The spectral gap from a supersymmetric partner

(a) On the line let W = −3e^(−x) + 3/2 + (1/2)e^x and H₋ = −d²/dx² + W² − W′. Bound the gap Δ above its ground state.
(b) As in (a), with W = −3e^(−x) + 3/2 + e^x.

Bounds are rounded outwards (lower ones down, upper ones up). Percentages come from the rounded numbers as printed.

(a) With Q = d/dx + W, H₋ = Q†Q annihilates the normalizable exp(−∫W). QQ† has the same spectrum without that zero, so Δ is the lowest level of H = QQ† = −d²/dx² + V, with V = W² + W′. Put y = e^(−x) > 0, so that y′ = −y and V = 9y² − 6y − 3/4 + 2/y + 1/(4y²).

As H = H₋ + 2W′ and
  y(2W′ − 39/8) = 6y² − 39y/8 + 1 = 6(y − 13/32)² + 5/512 ≥ 0
the Bakry–Émery bound is Δ ≥ 39/8 > 4.87.

For real w(x), integrating ‖ψ′ + wψ‖² by parts gives H = A†A + U, with A = d/dx + w and U = V + w′ − w². As A†A ≥ 0, Δ ≥ inf U, and a number lies under U if the difference can be written with no negative term.

With w = ky + b + a/y, U = (9 − k²)y² − (2bk + k + 6)y − 2ak − b² − 3/4 + (−2ab + a + 2)/y + (1/4 − a²)/y², and inf U is largest near a = 0.500, b = 1.09 and k = −3.00. For w = −3y + 1 + 1/(2y),
  w′ = 3y + 1/(2y) and w² = 9y² − 6y − 2 + 1/y + 1/(4y²)
  U = 3y + 5/4 + 3/(2y)
  y(U − 109/20) = 3y² − 21y/5 + 3/2 = 3(y − 7/10)² + 3/100 ≥ 0
so Δ ≥ 109/20 = 5.45.

No orthogonality is needed for an upper bound on the partner. Take ψ = φ = y^(7/2) e^(−5y), so that ψ′/φ = 5y − 7/2. Averaging over the normalized φ², ⟨yⁿ⁺¹⟩/⟨yⁿ⟩ = (n + 7)/10, so ⟨1/y²⟩ = 10/3, ⟨1/y⟩ = 5/3, ⟨y⟩ = 7/10 and ⟨y²⟩ = 14/25. Then
  kinetic = ⟨25y² − 35y + 49/4⟩ = 14 − 49/2 + 49/4 = 7/4
  potential = ⟨9y² − 6y − 3/4 + 2/y + 1/(4y²)⟩ = 126/25 − 21/5 − 3/4 + 10/3 + 5/6 = 1277/300
and Δ ≤ 7/4 + 1277/300 = 901/150 < 6.01.

So 5.45 ≤ Δ ≤ 6.01, a gap of 9.5% of Δ itself. Numerically (uncertified) Δ ≈ 5.915. On the same scale the lower bounds 4.87 and 5.45 miss it by 18% and 7.9%, and the upper by 1.6%.

(b) Put y = e^(−x) > 0, so that y′ = −y and V = 9y² − 6y − 15/4 + 4/y + 1/y².

As H = H₋ + 2W′ and
  y(2W′ − 48/7) = 6y² − 48y/7 + 2 = 6(y − 4/7)² + 2/49 ≥ 0
the Bakry–Émery bound is Δ ≥ 48/7 > 6.85.

With w = ky + b + a/y, U = (9 − k²)y² − (2bk + k + 6)y − 2ak − b² − 15/4 + (−2ab + a + 4)/y + (1 − a²)/y², and inf U is largest near a = 1.00, b = 1.18 and k = −3.00. For w = −3y + 5/4 + 1/y,
  w′ = 3y + 1/y and w² = 9y² − 15y/2 − 71/16 + 5/(2y) + 1/y²
  U = 9y/2 + 11/16 + 5/(2y)
  y(U − 59/8) = 9y²/2 − 107y/16 + 5/2 = (9/2)(y − 107/144)² + 71/4608 ≥ 0
so Δ ≥ 59/8 > 7.37.

Take ψ = φ = y⁵ e^(−6y), so that ψ′/φ = 6y − 5. Averaging over the normalized φ², ⟨yⁿ⁺¹⟩/⟨yⁿ⟩ = (n + 10)/12, so ⟨1/y²⟩ = 2, ⟨1/y⟩ = 4/3, ⟨y⟩ = 5/6 and ⟨y²⟩ = 55/72. Then
  kinetic = ⟨36y² − 60y + 25⟩ = 55/2 − 50 + 25 = 5/2
  potential = ⟨9y² − 6y − 15/4 + 4/y + 1/y²⟩ = 55/8 − 5 − 15/4 + 16/3 + 2 = 131/24
and Δ ≤ 5/2 + 131/24 = 191/24 < 7.96.

So 7.37 ≤ Δ ≤ 7.96, a gap of 7.5% of Δ itself. Numerically (uncertified) Δ ≈ 7.839. On the same scale the lower bounds 6.85 and 7.37 miss it by 13% and 6.0%, and the upper by 1.5%.